The occupation of 3b₁ in H₂AlF from density matrices under an energy cap

H₂AlF is planar (yz), with Al–F in that order along the twofold axis z. It has Al–H = 1.58 Å, Al–F = 1.67 Å and ∠HAlF = 117°. Ĥ is the Coulomb Hamiltonian of 8 electrons (16 more are frozen) in 8 orbitals: 2b₂² 2b₁² 7a₁² 3b₂² of Hartree–Fock (RHF) in cc-pVDZ, and the 4 virtual combinations closest to the STO-3G space. Its rounded integrals define a finite-basis problem, not the continuum one. Energies are in mEh, with totals counted from E(RHF) = −342.578 Eh. The Fock levels are 2b₂ −615 (93% on F), 2b₁ −609 (96% on F), 7a₁ −530 (52% on H), 3b₂ −444 (71% on H), 3b₁ 194 (96% on Al), 8a₁ 318 (58% on Al), 9a₁ 477 (80% on Al) and 4b₂ 557 (68% on Al). Percentages are uncertified weights of orbitals on sets of like atoms and, below, of vectors in excitations i → a of the RHF determinant (only the largest are listed).

ψ is the lowest of 480 ¹A₁ states (in C₂v), and A is the occupation of 3b₁, the number of electrons in that orbital. Operators are projected on these states. Enclose ⟨A⟩ in ψ by semidefinite programs over the 337 elements of the one- and two-electron density matrices, given the electron number N, the spin S and an upper bound U on the energy. Bounds are rounded outwards. Widths are taken from the printed bounds; other table entries, intermediate steps and diagnostics use unrounded values.

The one-electron matrix of A has the rounded eigenvalues 0 (×7), 1. Filling the unrounded ones from either end with 4 pairs gives A₋ = 0 ≤ A ≤ A₊ = 2. Every state has ⟨O†O⟩ ≥ 0 for O ~ aa (D), a†a† (Q) and a†a (G), and ⟨O†O + OO†⟩ ≥ 0 for aaa (T1) and a†aa (T2). For O ~ a†a that keep its spin and spatial symmetry, the eigenstate ψ also obeys 7 Brillouin equations ⟨[Ĥ, O]⟩ = 0 (B) and, being the lowest, stability, ⟨[O†, [Ĥ, O]]⟩ ≥ 0 (St). So ⟨A⟩ lies between the extremes of A over all density matrices that pass these tests and have ⟨Ĥ⟩ ≤ U; no gap is needed. With U = −25.66, from full CI, verified dual solutions give these intervals, whose widths are in units of 0.00392, the distance from RHF's 0 to the uncertified true 0.00392:
conditions | largest block | seconds | energy ≥ | ⟨A⟩ | width
D and occupations ≤ 2 | 15 | 0.35 | −4078 | [A₋, A₊] | 510
DQ | 15 | 0.56 | −65 | [A₋, 0.30] | 77
DQG | 22 | 1.1 | −29.5 | [A₋, 0.028] | 7.1
DQG + B | 22 | 1.3 | −29.5 | [A₋, 0.027] | 6.9
DQG + T1 + T2 | 144 | 28 | −25.738 | [0.0027, 0.0056] | 0.74
DQG + T1 + T2 + B | 144 | 27 | −25.738 | [0.0027, 0.0056] | 0.74

B removes 3.6% of the DQG width. It cannot raise the energy bound, since the relaxed set is closed under orbital rotations. T1 and T2 take the distance from that bound to U from 3.84 to 0.078, for which a square-root law predicts a width of 0.028×√(0.078/3.84) ≈ 0.0040; it is 0.0029. Keeping occupations between 0 and 2, DQG + B gives [A₋, 0.060] without D, [A₋, 0.053] without Q and [A₋, 0.28] without G.

On states of this N and S, with the squares O†O sorted by O's spin, the DQG certificates read, with rounded multipliers, A − 0.000 ⪰ 0.000158(U − Ĥ) + squares, whose mean in ψ includes 48% from singlet G, 26% from triplet D and 12% from triplet G; and 0.028 − A ⪰ 0.00387(U − Ĥ) + squares, whose mean in ψ includes 45% from singlet G, 16% from singlet D and 14% from singlet Q. DQG's extreme one-electron density matrices (uncertified) differ most in:
element | of A | at the minimum | in ψ | at the maximum
2b₁–3b₁ | 0 | 0.0003 | 0.023 | 0.088
3b₁ | 1 | 8×10⁻⁵ | 0.004 | 0.028
7a₁–8a₁ | 0 | 0.022 | 0.022 | 0.041
2b₁ | 0 | 1.999 | 1.997 | 1.985
The minimum has |⟨[Ĥ, O]⟩| = 3.8 for the rotation of 2b₁ into 3b₁, and a violated doublet T2 condition, led by a†(3b₂) a(7a₁) a(8a₁). The maximum has |⟨[Ĥ, O]⟩| = 46 for the rotation of 2b₁ into 3b₁, and a violated doublet T2 condition, led by a†(3b₂) a(7a₁) a(8a₁).

Looser caps give these intervals, beside the extremes over genuine states under the same cap:
cap U | all ¹A₁ states (uncertified) | DQG | DQG + B | DQG + B + St
none | – | [A₋, A₊] | [A₋, A₊] | [A₋, A₊]
0 (RHF) | [0.000, 0.087] | [A₋, 0.12] | [A₋, 0.12] | [A₋, 0.12]
−25.1 (CISD) | [0.0011, 0.0088] | [A₋, 0.030] | [A₋, 0.029] | [A₋, 0.029]
−25.66 (full CI) | [0.00362, 0.00423] | [A₋, 0.028] | [A₋, 0.027] | [A₋, 0.027]